The saturation field of the spin-2 Heisenberg chain with single-ion anisotropy and biquadratic exchange

Each site n ∈ ℤ has a spin Sₙ of length 2 (ħ = 1), and

H = H₀ − h Sᶻ_total, with H₀ = Σₙ [Sₙ·Sₙ₊₁ + 2 (Sᶻₙ)² − 0.2 (Sₙ·Sₙ₊₁)²].

Bracket h_sat, the least h at which the polarized state is a ground state.

Bounds and percentage ranges are rounded outwards (lower ends down, upper ends up). Excesses come from the printed numbers.

The polarized state has ⟨H₀⟩ = 4 + 2 × 4 − 0.2 × 16 = 8.8 per site. A magnon (one spin lowered by a step) of momentum k costs h + T(k), with T(k) = −6.8 + 0.8 cos k.

With u = cos k, h + T = h + 0.8u − 6.8. This is h − 6 at k = 0 and h − 7.6 at k = π. Over all k, the largest root in h occurs at k = π. Below it a magnon lowers the energy, so h_sat ≥ h₁ = 7.6, where h + T = 0.8(u + 1).

N magnons that change H₀ by E prove h_sat ≥ −E/N. A site named twice is lowered twice. On Bloch sums of the magnon pairs S₁S₁, S₁S₂, S₁S₃ and S₁S₄ with momentum 0, H₀ changes by [[−14.4, 1.6√6, 0, 0], [1.6√6, −15.2, 0.8, 0], [0, 0.8, −13.6, 0.8], [0, 0, 0.8, −13.6]], with lowest level at most −18.8093, so h_sat ≥ 9.4046, above h₁. Each row below limits the span from the first magnon to the last, in sites, which cramps the larger N.

N | greatest span | states | momentum | mean span | h_sat ≥ | above h₁?
2 | 48 | 49 | 0 | 0.6 | 9.4046 | yes
3 | 24 | 325 | π | 1.3 | 9.7600 | yes
4 | 12 | 455 | 0 | 2.3 | 9.8185 | yes
5 | 8 | 494 | π | 3.2 | 9.8910 | yes
6 | 6 | 449 | 0 | 4.1 | 9.9410 | yes

The six magnons favour S₁S₂S₃S₄S₅S₆ (4.9%), S₁S₂S₂S₃S₄S₅ (4.6%) and S₁S₂S₃S₄S₄S₅ (4.6%), with the rest spread over other configurations. A matrix-product state of bond dimension 16 has ⟨H₀⟩ ≤ −2.58579 and ⟨Sᶻ⟩ ≥ 0.88623 per site, which gives h_sat ≥ (8.8 + 2.58579)/(2 − 0.88623) ≥ 10.2227.

From above, H is the sum of the translates of

K = S₁·S₂ + (Sᶻ₁)² + (Sᶻ₂)² − (1/5) (S₁·S₂)² − h[(1/2) (Sᶻ₁ + Sᶻ₂)],

whose polarized state lies below all its states with 1, 2, 3 and 4 magnons beyond h ≈ 7.600, 10.635, 11.030 and 9.551 respectively (no larger number needs more than the highest of these), so h_sat ≤ 11.030. Longer runs of sites, and added terms that cancel between translates, give these upper bounds:

cluster | equal shares | best terms added | excess over 10.2227 | time
S₁S₂ | 11.030 | 11.030 | 7.9% | 0.1 s
S₁S₂S₃ | 11.306 | 10.497 | 2.7% | 0.2 s
S₁…S₄ | 11.048 | 10.357 | 1.3% | 1 s

So 10.2227 ≤ h_sat ≤ 10.357, which exceeds h₁ by 34.5 to 36.3%. The lower bound comes from the matrix-product state, and the upper from the row S₁…S₄, by separate certificates that are not printed.

With coupling g on (Sₙ·Sₙ₊₁)², and 2, 3 and 4 magnons kept within spans of only 32, 16 and 10 sites, which can understate or hide their binding:

g | h₁ | reached at | from 2 to 4 magnons | best upper bound on S₁S₂S₃
−0.1 | 10.8 | k = π | 10.9244 (N = 4) | 11.1277
−0.3 | 6 | k = 0 | 9.4986 (N = 4) | 10.6899
−0.4 | 6 | k = 0 | 9.5200 (N = 4) | 10.9447
−0.6 | 6 | k = 0 | 10.0409 (N = 4) | 11.6325
−0.8 | 6 | k = 0 | 10.8413 (N = 4) | 12.5519